Young-diagram inequalities for an SU(3) strip with three sites, three squares and six pentagons per cell

For each n ∈ ℤ, the sites aₙ, bₙ and cₙ have three states (colours), P swaps two sites, and

H = Σₙ [P(aₙ, bₙ) + P(aₙ, cₙ) + P(cₙ, aₙ₊₂) + P(aₙ, bₙ₊₁) + P(bₙ, aₙ₊₁) + P(cₙ, cₙ₊₁)].

Bound the ground-state energy per cell, e, in exact rationals.

Bounds and percentage ranges are rounded outwards (lower ends down, upper ends up), but values after ≈ are rounded to the nearest. The gap and percentages come from the printed bounds.

Averaged over n, let x = ⟨P(aₙ, bₙ)⟩, y = ⟨P(aₙ, cₙ) + P(cₙ, aₙ₊₂)⟩/2, z = ⟨P(aₙ, bₙ₊₁) + P(bₙ, aₙ₊₁)⟩/2 and u = ⟨P(cₙ, cₙ₊₁)⟩, so that e = x + 2y + 2z + u. A block here is two groups of sites, with one coupling inside each and one between them. The sum P(A) of all swaps in a group equals Σ(column − row) over the boxes of its Young diagram, which has at most three rows and is written by row lengths. The swaps across are P(A; B) = P(A ∪ B) − P(A) − P(B), and α⊗β → γ gives the diagrams of A, B and A ∪ B. A block's lowest level, averaged over its images under the lattice's symmetries, is a linear inequality on the means, and a linear program combines these.

Single bonds give x ≥ −1, y ≥ −1, z ≥ −1 and u ≥ −1, so e ≥ −1 − 2 − 2 − 1 = −6. Such blocks of three gain nothing in x, y, z and u alone.

Blocks of four sites:
- P(a₁, a₂; b₁, b₂) is least for [11]⊗[2] → [211], at −2 + 1 − 1 = −2, tied with [2]⊗[11] → [211] and [2]⊗[2] → [22], so x + z ≥ −1 (the last optimum had −2).
- P(a₁, a₃; c₁, b₂) is least for [11]⊗[2] → [211], at −2 + 1 − 1 = −2, tied with [2]⊗[11] → [211] and [2]⊗[2] → [22], so y + z ≥ −1 (was −2).
- P(c₁, c₃; c₂, a₃) is least for [11]⊗[2] → [211], at −2 + 1 − 1 = −2, tied with [2]⊗[11] → [211] and [2]⊗[2] → [22], so y + u ≥ −1 (was −2).
Then e = (x + z) + (y + z) + (y + u) ≥ −1 − 1 − 1 = −3. An optimal point is x = 0, y = 0, z = −1, u = −1. Such blocks of five or six gain nothing in x, y, z and u alone.

Bring in the uncoupled p = ⟨P(aₙ, aₙ₊₂)⟩, which must cancel in the end:
- P(c₁, b₂, b₃, c₃, b₄; a₃) is least for [32]⊗[1] → [321], at 0 − 2 = −2, tied with [41]⊗[1] → [411], so x + 2y + 2z ≥ −2.
- P(b₁, b₂, c₂, b₃, a₄; a₂) is least for [32]⊗[1] → [321], at 0 − 2 = −2, tied with [41]⊗[1] → [411], so x + y + 2z + p ≥ −2.
- 2P(a₁, a₃; b₂) − P(a₁, a₃) is least for [11]⊗[1] → [111], at 2(−3 + 1) − (−1) = −3, tied with [2]⊗[1] → [21], so 4z − p ≥ −3.
Then e = (4/9)(x + 2y + 2z) + (1/9)(x + y + 2z + p) + (4/9)(x + z) + (y + u) + (1/9)(4z − p) ≥ −8/9 − 2/9 − 4/9 − 1 − 1/3 = −26/9 ≈ −2.8889. An optimal point is x = −2/9, y = −1/9, z = −7/9, u = −8/9, p = −1/9.

All two-group blocks of up to six among nine consecutive sites (ordered a₁, b₁, c₁, a₂, …), with 18 unknowns, stay at −26/9. The uncoupled p was picked with hindsight, by trying subsets of the means in this program's certificate.

From above, take products of antisymmetrized blocks. A swap is −1 inside one, and between blocks its mean is the chance of equal colours. Periods of 1, 2, 3 and 4 cells were searched.
- Single sites, repeated every two cells: give colour 1 to a₁, a₂, colour 2 to b₁, c₁, b₂ and colour 3 to c₂. Then x = 0, y = 0, z = 0 and u = 0, so e ≤ 0.
- Pairs, repeated every two cells: antisymmetrize a₁b₁ in colours {1, 2} and a₂b₂ in colours {1, 3}; give colour 2 to c₂ and colour 3 to c₁. Then x = −1, y = 0, z = 1/4 and u = 0, so e ≤ −1/2 = −0.5.
- Up to three sites, repeated every cell: antisymmetrize a₁b₁c₁ in a singlet. Then x = −1, y = (−1 + 1/3)/2 = −1/3, z = 1/3 and u = 1/3, so e ≤ −2/3 ≈ −0.6667.

Numerically, weighted clusters of 9 sites certify e ≥ −2.428 (0.4 s for the best cluster tried), and a matrix-product state of bond dimension 32 certifies e ≤ −1.722 (7 s). The gap between the rational bounds −26/9 and −2/3 is 2.22, about 60% of the best upper bound's depth below the infinite-temperature energy of 2. By the numerical bounds, the rational lower bound's own error is 20 to 53% of that gap.

The matrix-product state has x = −0.433, y = −0.229, z = −0.250, u = −0.330 and p = 0.451 (uncertified).